A ladder of bounds on the lowest ¹Σ⁺, ³Σ⁺ and ³Π levels of He₂H³⁺ (line, R = 2.5 bohr)

Two electrons move in the continuum around fixed nuclei: He(1), He(2) and H lie on a line in that order, with spacing R, where R = 2.5. In atomic units Ĥ = h₁ + h₂ + 1/r₁₂, with h = −∇²/2 − 2/r_He(1) − 2/r_He(2) − 1/r_H. Energies omit the nuclear repulsion, 2/2.5 + 4/2.5 + 2/5 = 2.8. The point group is C∞v, of whose rotations about the z axis only multiples of 45° are used to sort the states. In each of the sectors ¹Σ⁺ (totally symmetric), ³Σ⁺ and ³Π (transforming like x), the levels are E₀ ≤ E₁ ≤ …, with each multiplet counted once. Enclose E₀.

Bounds are rounded outwards (lower ones and ρ down, upper ones up). Percentage gaps come from the printed numbers.

The simplest bound unites the centres. With the hydrogen-like g_A = −∇²/2 − 5/r_A, h = (2/5)g_He(1) + (2/5)g_He(2) + (1/5)g_H, so dropping the repulsion and filling each g's shells gives at least −25 for singlets (1s²) and −15.625 for triplets (1s 2s). The states of h below −0.587 are counted by the eigenvalues above 1 of its Birman–Schwinger kernel. Expanding that in 1950 Sturmians, with a bound on the rest, shows that eigenvalue number 30 is at most 0.981, so there are only 29: 11×σ + 5×π + 3×δ + φ. Gaussian orbitals |i⟩ approximate those, and 2×π + 5×σ more allow for correlation. Bounds on their residuals prove h ≥ Σ eᵢ|i⟩⟨i| − 0.587(1 − P), where P projects on all 38. These are the main ones used below, with their radius about the centre of charge, their mean inverse distance from each kind of centre (which shows where they sit) and their e:

orbital | √⟨r²⟩ | ⟨1/r_He(1)⟩ | ⟨1/r_He(2)⟩ | ⟨1/r_H⟩ | e
1σ | 1.16 | 0.60 | 1.77 | 0.37 | −3.2341
2σ | 2.01 | 1.81 | 0.67 | 0.23 | −2.9733
3σ | 2.72 | 0.30 | 0.54 | 0.95 | −1.7376
1π | 2.15 | 0.45 | 0.57 | 0.30 | −1.5606
4σ | 2.3 | 0.61 | 0.69 | 0.34 | −1.4568
2π | 2.8 | 0.47 | 0.43 | 0.31 | −1.2116

¹Σ⁺ has 16·17/2 (σ⊗σ) + 7·8/2 (π⊗π) + 3·4/2 (δ⊗δ) + 1·2/2 (φ⊗φ) = 171 configurations. ³Σ⁺ has 16·15/2 (σ⊗σ) + 7·6/2 (π⊗π) + 3·2/2 (δ⊗δ) = 144 configurations. ³Π has 16·7 (σ⊗π) + 7·3 (π⊗δ) + 3·1 (δ⊗φ) = 136 configurations. Without repulsion a configuration has its bare energy, the sum of its e. A state with an electron outside P is only known to lie above −3.2341 − 0.587 = −3.8211, a ceiling on every bound from these orbitals. Bazley's projection restores part of the repulsion: by Cauchy–Schwarz, 1/r₁₂ is at least the operator that is (Q r₁₂ Q)⁻¹ on a set Q of configurations and 0 elsewhere, so that replacement lowers every level.

Alone in Q, a configuration is lifted by 1/⟨r₁₂⟩, which is less than its true ⟨1/r₁₂⟩, while the others stay at their bare energies. The lowest few are:

sector | configuration | bare | ⟨r₁₂⟩ | bare + 1/⟨r₁₂⟩ | ⟨1/r₁₂⟩
¹Σ⁺ | (1σ)² | −3.2341 − 3.2341 = −6.4682 | 1.409 | −5.76 | 1.05
¹Σ⁺ | 1σ 2σ | −3.2341 − 2.9733 = −6.2074 | 1.871 | −5.67 | 0.820
¹Σ⁺ | (2σ)² | −2.9733 − 2.9733 = −5.9466 | 1.486 | −5.27 | 1.07
¹Σ⁺ | 1σ 3σ | −3.2341 − 1.7376 = −4.9717 | 2.577 | −4.58 | 0.518
³Σ⁺ | 1σ 2σ | −3.2341 − 2.9733 = −6.2074 | 2.598 | −5.82 | 0.416
³Σ⁺ | 1σ 3σ | −3.2341 − 1.7376 = −4.9717 | 2.676 | −4.60 | 0.444
³Σ⁺ | 2σ 3σ | −2.9733 − 1.7376 = −4.7109 | 4.034 | −4.46 | 0.304
³Σ⁺ | 1σ 4σ | −3.2341 − 1.4568 = −4.6909 | 2.396 | −4.27 | 0.496
³Π | 1σ 1π | −3.2341 − 1.5606 = −4.7947 | 2.369 | −4.37 | 0.498
³Π | 2σ 1π | −2.9733 − 1.5606 = −4.5339 | 2.641 | −4.16 | 0.445
³Π | 1σ 2π | −3.2341 − 1.2116 = −4.4457 | 2.891 | −4.10 | 0.409
³Π | 2σ 2π | −2.9733 − 1.2116 = −4.1849 | 3.042 | −3.86 | 0.418

With Q made of all configurations of the lowest orbitals (28 s in all), each sector's first two levels are bounded as follows:

orbitals | size of Q in ¹Σ⁺ | E₀ ≥ | E₁ ≥ | size of Q in ³Σ⁺ | E₀ ≥ | E₁ ≥ | size of Q in ³Π | E₀ ≥ | E₁ ≥
1 | 1 | −6.2074 | −5.9466 | 0 | −6.2074 | −4.9717 | 0 | −4.7947 | −4.5339
2 | 3 | −5.8715 | −5.4388 | 1 | −5.8225 | −4.9717 | 0 | −4.7947 | −4.5339
3 | 6 | −5.8673 | −5.4352 | 3 | −5.8187 | −4.6909 | 0 | −4.7947 | −4.5339
5 | 7 | −5.8661 | −5.4333 | 3 | −5.8187 | −4.6909 | 3 | −4.4457 | −4.3726
7 | 16 | −5.8592 | −5.4048 | 10 | −5.8103 | −4.6045 | 5 | −4.4457 | −4.3697
12 | 25 | −5.8588 | −5.3982 | 16 | −5.8090 | −4.6019 | 14 | −4.3658 | −4.1669
18 | 47 | −5.8577 | −5.3888 | 34 | −5.8086 | −4.5976 | 36 | −4.3578 | −4.1615
29 | 88 | −5.8563 | −5.3858 | 68 | −5.8070 | −4.5964 | 73 | −4.3567 | −4.1595
34 | 113 | −5.8526 | −5.3610 | 90 | −5.8057 | −4.5937 | 108 | −4.3498 | −4.1559
38 | 171 | −5.8467 | −5.3250 | 144 | −5.8008 | −4.5911 | 136 | −4.3478 | −4.1548

For a normalized ψ of K symmetrized correlated Gaussians, λ = ⟨Ĥ⟩ is an upper bound and r = (Ĥ − λ)ψ is the residual. If λ < ρ ≤ E₁, then (Ĥ − E₀)(Ĥ − ρ) ≥ 0, which gives Temple's E₀ ≥ λ − ‖r‖²/(ρ − λ). Even with half its kinetic energy, h is certified to stay above −6. So with T the electrons' kinetic energy and any s > 0, Ĥ + c ≥ (T + s)/2 for c = 12 + s/2. Dividing the product by Ĥ + c discounts the residual's short wavelengths, and gives the weighted bound E₀ ≥ λ − μ(ρ + c)/(ρ − λ) for a certified μ ≥ 2⟨r|(T + s)⁻¹|r⟩. Both norms are rounded up far enough to cover the rounding of λ.

¹Σ⁺ has ρ = −5.325, s = 2 and c = 13:

K | λ | ‖r‖² | μ | Temple's bound | weighted bound | seconds
4 | −5.732 | 8.51 | 0.207 | −26.7 | −9.636 | 0.06
8 | −5.807 | 5.36 | 0.0567 | −17.0 | −6.710 | 0.1
16 | −5.831 | 3.27 | 0.0151 | −12.30 | −6.061 | 0.3
32 | −5.8368 | 1.63 | 0.00254 | −9.03 | −5.8749 | 0.6
64 | −5.83777 | 0.636 | 0.000314 | −7.08 | −5.84247 | 1.6
128 | −5.837890 | 0.246 | 2.57×10⁻⁵ | −6.318 | −5.838275 | 5.8
256 | −5.8378990 | 0.0891 | 2.25×10⁻⁶ | −6.012 | −5.8379327 | 23

In the last row ρ − λ = 0.5128990, so the weighted bound subtracts 2.25×10⁻⁶·7.675/0.5128990 ≤ 0.0000337.

³Σ⁺ has ρ = −4.592, s = 2 and c = 13:

K | λ | ‖r‖² | μ | Temple's bound | weighted bound | seconds
4 | −5.709 | 7.93 | 0.170 | −12.81 | −6.989 | 0.05
8 | −5.781 | 4.40 | 0.0297 | −9.49 | −5.992 | 0.1
16 | −5.7927 | 2.73 | 0.00691 | −8.07 | −5.8411 | 0.2
32 | −5.79551 | 1.20 | 0.00102 | −6.793 | −5.80264 | 0.7
64 | −5.795880 | 0.568 | 0.000125 | −6.268 | −5.796754 | 1.6
128 | −5.7959242 | 0.208 | 9.74×10⁻⁶ | −5.969 | −5.7959923 | 5.3
256 | −5.79592733 | 0.0832 | 1.10×10⁻⁶ | −5.8651 | −5.79593502 | 20

In the last row ρ − λ = 1.20392733, so the weighted bound subtracts 1.10×10⁻⁶·8.408/1.20392733 ≤ 0.00000769.

³Π has ρ = −4.155, s = 2 and c = 13 (its Gaussians also reach ³Φ, which Bazley's bound puts above −3.8211):

K | λ | ‖r‖² | μ | Temple's bound | weighted bound | seconds
4 | −4.260 | 3.18 | 0.0659 | −34.6 | −9.812 | 0.07
8 | −4.310 | 2.81 | 0.0442 | −22.5 | −6.833 | 0.2
16 | −4.331 | 1.81 | 0.0148 | −14.7 | −5.075 | 0.4
32 | −4.3382 | 1.05 | 0.00317 | −10.07 | −4.4913 | 1.0
64 | −4.3394 | 0.524 | 0.000662 | −7.19 | −4.3712 | 2.8
128 | −4.33971 | 0.237 | 0.000138 | −5.63 | −4.34632 | 8.9
256 | −4.33976 | 0.106 | 3.06×10⁻⁵ | −4.914 | −4.34123 | 32

In the last row ρ − λ = 0.18476, so the weighted bound subtracts 3.06×10⁻⁵·8.845/0.18476 ≤ 0.00147.

Here are the lower bounds together. In brackets is each one's gap to the best upper bound, relative to the ionization energy (the ion's ground energy, from a separate trial function, less this level's upper bound: −3.232 + 5.837 = 2.605 for ¹Σ⁺, −3.232 + 5.795 = 2.563 for ³Σ⁺, −3.232 + 4.339 = 1.107 for ³Π).

method | ¹Σ⁺ | ³Σ⁺ | ³Π
united centres | −25 (736%) | −15.625 (383%) | −15.625 (1019%)
bare | −6.4682 (24%) | −6.2074 (16%) | −4.7947 (41%)
Bazley, one configuration | −6.2074 (14%) | −5.8225 (1.0%) | −4.5339 (18%)
Bazley, 38 orbitals | −5.8467 (0.34%) | −5.8008 (0.19%) | −4.3478 (0.73%)
Temple | −6.012 (6.7%) | −5.8651 (2.7%) | −4.914 (52%)
weighted | −5.8379327 (0.0013%) | −5.79593502 (0.00030%) | −4.34123 (0.13%)
E₀ ∈ | [−5.8379327, −5.8378990] | [−5.79593502, −5.79592733] | [−4.34123, −4.33976]

³Σ⁺ − ¹Σ⁺ is in [0.04196398, 0.04200537], and the first row whose bound on ³Σ⁺ proves that order is "Bazley, one configuration". ³Π − ¹Σ⁺ is in [1.4966690, 1.4981727], and the first row whose bound on ³Π proves that order is "bare". Adding 2.8 for the centres puts ¹Σ⁺ above −3.038, at least 0.962 above separated ground-state He⁺ + He⁺ + H⁺ (−2 − 2 = −4). Adding 2.8 for the centres puts ³Σ⁺ above −2.996, at least 1.004 above separated ground-state He⁺ + He⁺ + H⁺. The lowest triplet is ³Σ⁺, as the same methods give ³Π ≥ −4.34123, ³Δ ≥ −3.8941 and at least −3.8211 in every other sector. The last trial functions have these means, which are not bounds (Σ runs over the electrons, and equivalent centres are averaged):

state | kinetic energy | r₁₂ | 1/r₁₂ | Σ1/r_He(1) | Σ1/r_He(2) | Σ1/r_H
¹Σ⁺ | 3.783 | 2.55 | 0.446 | 2.312 | 2.417 | 0.609
³Σ⁺ | 4.053 | 2.68 | 0.401 | 2.405 | 2.416 | 0.607
³Π | 2.411 | 2.81 | 0.412 | 1.178 | 2.091 | 0.626